Four estimates tested against bounds for Rydberg atoms with blockade on a star with three arms

The bonds ⟨ij⟩ are 1–2, 1–3, 1–4. Each atom is 0 or 1 (excited, at energy δ), and bonded atoms are never both excited. Each allowed flip has amplitude −g. On which side of the lowest eigenvalue E₀ do the usual estimates from three moments of a state φ fall?
  (a) g = 1; δ = 2; φ is spread over all configurations
  (b) g = 1; δ = −4; φ is built from a configuration of lowest energy
  (c) g = 2; δ = −6 on site 1 and 1 elsewhere; φ is spread over all configurations

Bounds are rounded outwards (lower ones down, upper ones up), while estimates and Ritz values are rounded to the nearest. Percentages come from the rounded numbers as printed.

(a) No off-diagonal element is positive, so by Perron–Frobenius some ground state is nonnegative and has every symmetry. Up to the site permutations (2 3 4) and (2 3), the amplitudes (with their weights) are ψ₁ on 0000 (1), ψ₂ on 1000 (1), ψ₃ on 0100 (3), ψ₄ on 0110 (3), ψ₅ on 0111 (1). The weight w counts the configurations that share an amplitude. H is symmetric for the squared norm Σ wψ², and ⟨H⟩ = Σ wψ(Hψ)/Σ wψ². On the amplitudes, H acts as
  (Hψ)₁ = −ψ₂ − 3ψ₃
  (Hψ)₂ = −ψ₁ + 2ψ₂
  (Hψ)₃ = −ψ₁ + 2ψ₃ − 2ψ₄
  (Hψ)₄ = −2ψ₃ + 4ψ₄ − ψ₅
  (Hψ)₅ = −3ψ₄ + 6ψ₅

φ = (1, 1, 1, 1, 1) has Hφ = (−4, 1, −1, 1, 3) and H²φ = (2, 6, 0, 3, 15). Its means of H, H² and H³ are 0/9, 32/9, 52/9, so its energy is η = 0, with variance σ² = 32/9 and third central moment κ = 52/9. In the span of φ and Hφ, the Ritz values are η + y ± √(y² + σ²) with y = κ/(2σ²), here 13/16 ± √(169/256 + 32/9) ≈ −1.241, 2.866, and φ's squared overlap with the lower state is p = [1 + y/√(y² + σ²)]/2 ≈ 0.698.

For any positive ψ, the lowest level is a weighted average of the entry-by-entry ratios Hψ/ψ, as the overlap of ψ with that nonnegative ground state shows. So the least ratio is a lower bound (Barta), while ⟨H⟩ is an upper bound. ψ = (31, 9, 12, 5, 3) gives Hψ = (−45, −13, −17, −7, 3), with ratios of about −1.45, −1.44, −1.42, −1.4, 1. The least gives E₀ ≥ −45/31 ≥ −1.4517, and ⟨H⟩ = (−1395 − 117 − 612 − 105 + 9)/(961 + 81 + 432 + 75 + 9) = −1110/779 ≤ −1.4249.

Hence −1.4517 ≤ E₀ ≤ −1.4249, a gap of 1.9% of the trial energy's depth below the best unsymmetrized configuration (at 0). Numerically (uncertified) E₀ ≈ −1.4303, so the lower bound has 80% of the slack.

Set against that enclosure, the estimates from φ (with the Ritz values and p unrounded) are
  Weinstein, η − σ: −1.886, below E₀
  Temple, η − σ²/(β − η) with the upper Ritz value for β: −1.241, above E₀
  Davidson, which multiplies the lower Ritz value's gain on η by 2 − p: −1.616, below E₀
  connected moments, η − σ⁴/κ: −2.188, below E₀
Temple's formula has returned the lower Ritz value, an upper bound: it needs a β that is at most the second level.

(b) Now
  (Hψ)₁ = −ψ₂ − 3ψ₃
  (Hψ)₂ = −ψ₁ − 4ψ₂
  (Hψ)₃ = −ψ₁ − 4ψ₃ − 2ψ₄
  (Hψ)₄ = −2ψ₃ − 8ψ₄ − ψ₅
  (Hψ)₅ = −3ψ₄ − 12ψ₅

φ = (0, 0, 0, 0, 1) has Hφ = (0, 0, 0, −1, −12) and H²φ = (0, 0, 2, 20, 147). Its means of H, H² and H³ are −12, 147, −1824, so η = −12, with σ² = 3 and κ = 12. The Ritz values are −10 ± √(4 + 3) ≈ −12.646, −7.354, and p ≈ 0.878.

ψ = (1, 1, 3, 12, 50) gives Hψ = (−10, −5, −37, −152, −636), with ratios of about −10, −5, −12.33, −12.67, −12.72. The least gives E₀ ≥ −12.72, and ⟨H⟩ = (−10 − 5 − 333 − 5472 − 31800)/(1 + 1 + 27 + 432 + 2500) = −4180/329 ≤ −12.7051.

Hence −12.72 ≤ E₀ ≤ −12.7051, a gap of 2.1% of the trial energy's depth below the best unsymmetrized configuration (at −12). Numerically E₀ ≈ −12.7082, so the lower bound has 79% of the slack.

Set against that enclosure, the estimates from φ (with the Ritz values and p unrounded) are
  Weinstein: −13.732, below E₀
  Temple: −12.646, above E₀
  Davidson: −12.725, below E₀
  connected moments: −12.750, below E₀

(c) Now
  (Hψ)₁ = −2ψ₂ − 6ψ₃
  (Hψ)₂ = −2ψ₁ − 6ψ₂
  (Hψ)₃ = −2ψ₁ + ψ₃ − 4ψ₄
  (Hψ)₄ = −4ψ₃ + 2ψ₄ − 2ψ₅
  (Hψ)₅ = −6ψ₄ + 3ψ₅

φ = (1, 1, 1, 1, 1) has Hφ = (−8, −8, −5, −4, −3) and H²φ = (46, 64, 27, 18, 15). Its means of H, H² and H³ are −46/9, 260/9, −1546/9, so η = −46/9, with σ² = 224/81 and κ = 3022/729. The Ritz values are −977/224 ± √(2283121/4064256 + 224/81) ≈ −6.186, −2.538, and p ≈ 0.705.

ψ = (25, 58, 9, 5, 4) gives Hψ = (−170, −398, −61, −34, −18), with ratios of about −6.8, −6.86, −6.78, −6.8, −4.5. The least gives E₀ ≥ −199/29 ≥ −6.8621, and ⟨H⟩ = (−4250 − 23084 − 1647 − 510 − 72)/(625 + 3364 + 243 + 75 + 16) ≤ −6.8385.

Hence −6.8621 ≤ E₀ ≤ −6.8385, a gap of 2.8% of the trial energy's depth below the best unsymmetrized configuration (at −6). Numerically E₀ ≈ −6.8417, so the lower bound has 86% of the slack.

Set against that enclosure, the estimates from φ (with the Ritz values and p unrounded) are
  Weinstein: −6.774, above E₀
  Temple: −6.186, above E₀
  Davidson: −6.502, above E₀
  connected moments: −6.956, below E₀
Weinstein's interval η ± σ always holds some level, but here not the lowest.